Free energy of the Blume–Capel model on a three-dimensional net with coordination 5 and 6

The infinite net has sites A, B and C in each cell (x,y,z). The bonds are A–B(1,0,0), A–B(1,1,0), A–C, A–C(0,0,−1), A–C(0,1,−1), B–C, B–C(0,−1,0), B–C(0,0,−1) and their translates, where a bare letter means cell 0. Each site has a spin σ = +1, 0 or −1. The Boltzmann weight has a factor (4/5)^(σᵢσⱼ) for each bond. Z sums these weights on a box of N sites with free boundaries. Bound p = lim (ln Z)/N, which is −βf per site.

Bounds are rounded outwards (lower ones down, upper ones up). Gaps and percentages come from the printed numbers.

The best product state found is uniform. Its mean log weight is zero, so its entropy gives p ≥ 1.0986 (Gibbs–Bogoliubov).

Order the sites by z, then y, then x, then letter, and write the weight as a product of one factor W per site, which depends on that site and on a few earlier ones, its shield. Summing over the last site turns its W into a number R(shield), and so on backwards, so each site multiplies Z by between min R and max R. Moving a positive factor from some sites in one W to their translates in another leaves p unchanged, and can make R more even. Each site is numbered 0, and its shield 1, 2, … is the first k of its list, but always includes those before the semicolon, with which it interacts.
A: C(0,1,−1), C(0,0,−1); C(1,1,−1), C(1,−1,0), C(1,0,−1), A(0,−1,0), C(0,−1,0), A(−1,0,0)
B: A(−1,0,0), C(0,−1,0), A(−1,−1,0), C(0,0,−1); A, C(0,1,−1), C(−1,0,0), C(1,−1,0)
C: B, A; C(0,−1,0), C(0,1,−1), A(−1,0,0), C(−1,0,0), C(1,−1,0), C(−1,−1,0)
Shield states are listed up to reversing all spins.

With nothing moved, only the sites that interact with site 0 matter.
A: W = (4/5)^(σ₀σ₁ + σ₀σ₂), so R(++) = 16/25 + 1 + 25/16 = 1281/400, R(+0) = R(0+) = 4/5 + 1 + 5/4 = 61/20, R(+−) = R(00) = 3.
B: W = (4/5)^(σ₀σ₁ + σ₀σ₂ + σ₀σ₃ + σ₀σ₄). The 41 sums run from R(++−−) = 3 = 3.000 to R(++++) = 0.410 + 1 + 2.441 = 3.851.
C: W = (4/5)^(σ₀σ₁ + σ₀σ₂), so R(++) = 16/25 + 1 + 25/16 = 1281/400, R(+0) = R(0+) = 4/5 + 1 + 5/4 = 61/20, R(+−) = R(00) = 3.
Hence, rounding outwards, 3 × 3.000 × 3 ≤ e^(3p) ≤ 1281/400 × 3.852 × 1281/400, and 1.098 ≤ p ≤ 1.226.

At k = 3, move factors from 1 of A to 0 of C and 1,2 of A to 0,3 of C.
A: W = (4/5)^(σ₀σ₁ + σ₀σ₂) · (37/38)^(σ₁²) · (22/23)^(σ₁σ₂), so R(+++) = R(++0) = R(++−) = 0.5961 + 0.9314 + 1.4552 ≈ 2.983, R(+0+) = R(+00) = R(+0−) = 0.779 + 0.974 + 1.217 = 2.970, R(+−+) = R(+−0) = R(+−−) = 3×1.018 = 3.054, R(0++) = R(0+0) = R(0+−) = 0.800 + 1 + 1.250 = 3.050, R(00+) = R(000) = 3 = 3.000.
B: W = (4/5)^(σ₀σ₁ + σ₀σ₂ + σ₀σ₃ + σ₀σ₄). The 41 sums run from R(++−−) = 3 = 3.000 to R(++++) = 0.410 + 1 + 2.441 = 3.851.
C: W = (4/5)^(σ₀σ₁ + σ₀σ₂) · (38/37)^(σ₀²) · (23/22)^(σ₀σ₃), so R(+++) = 3.222, R(++0) = 3.262, R(++−) = 0.6287 + 1 + 1.6777 ≈ 3.306, R(+0+) = R(0++) = 3.087, R(+00) = R(0+0) = 3.105, R(+0−) = R(0+−) = 3.128, R(+−+) = R(+−−) = R(00+) = 3.056, R(+−0) = R(000) = 2×1.027 + 1 = 3.054.
Hence, rounding outwards, 2.969 × 3.000 × 3.054 ≤ e^(3p) ≤ 3.054 × 3.852 × 3.307, and 1.101 ≤ p ≤ 1.221.

Next, arbitrary moved factors are optimized for each side separately, the lower one by a local search. The upper bound is then the Markov entropy decomposition, which replaces the entropy per site by that of a site given its shield. Gaps are relative to Δ = p − 1.0986, the gain over uniformly random states, which is 0.0314 at the midpoint of the best bounds.
k | shield states | p ≥ | p ≤ | gap/Δ | time
2 | 51 | 1.098 | 1.188 | 287% | 0.1 s
3 | 69 | 1.106 | 1.168 | 197% | 0.1 s
4 | 123 | 1.106 | 1.158 | 166% | 0.1 s
5 | 366 | 1.116 | 1.146 | 96% | 0.3 s
6 | 1,095 | 1.123 | 1.138 | 48% | 0.6 s
7 | 3,282 | 1.124 | 1.137 | 41% | 3 s
8 | 9,843 | 1.1257 | 1.1343 | 27% | 20 s

Adding A(0,−1,0) for A, C(0,1,−1) for B and C(−1,0,0) for C at k = 6 divides the gap by 2.0, while adding C(0,−1,0) for A, C(−1,0,0) for B and C(1,−1,0) for C at k = 7 removes 13% of it. The table's lower bounds first beat the product state's at k = 3. The Bethe approximation, 1.1288, is not excluded by the bounds. At k = 5, the upper bound is 1.226 with nothing moved, 1.188 with one-site factors and 1.146 with pairs, as with all factors.

The local distribution that attains the k = 8 upper bound has, uncertified, ⟨σᵢσⱼ⟩ = −0.138 and ⟨σᵢ²⟩ = 0.693, against 0 and 0.667 in the product state. With an added weight w^(σᵢ²) for each site, the bounds on p are these.
w | product state ≥ | k = 5 ≥ | k = 5 ≤
4/5 | 0.955 | 0.971 | 0.995
7/8 | 1.011 | 1.028 | 1.054
10/11 | 1.035 | 1.053 | 1.080
1 | 1.098 | 1.116 | 1.146
11/10 | 1.163 | 1.182 | 1.214
8/7 | 1.189 | 1.209 | 1.241
5/4 | 1.252 | 1.273 | 1.308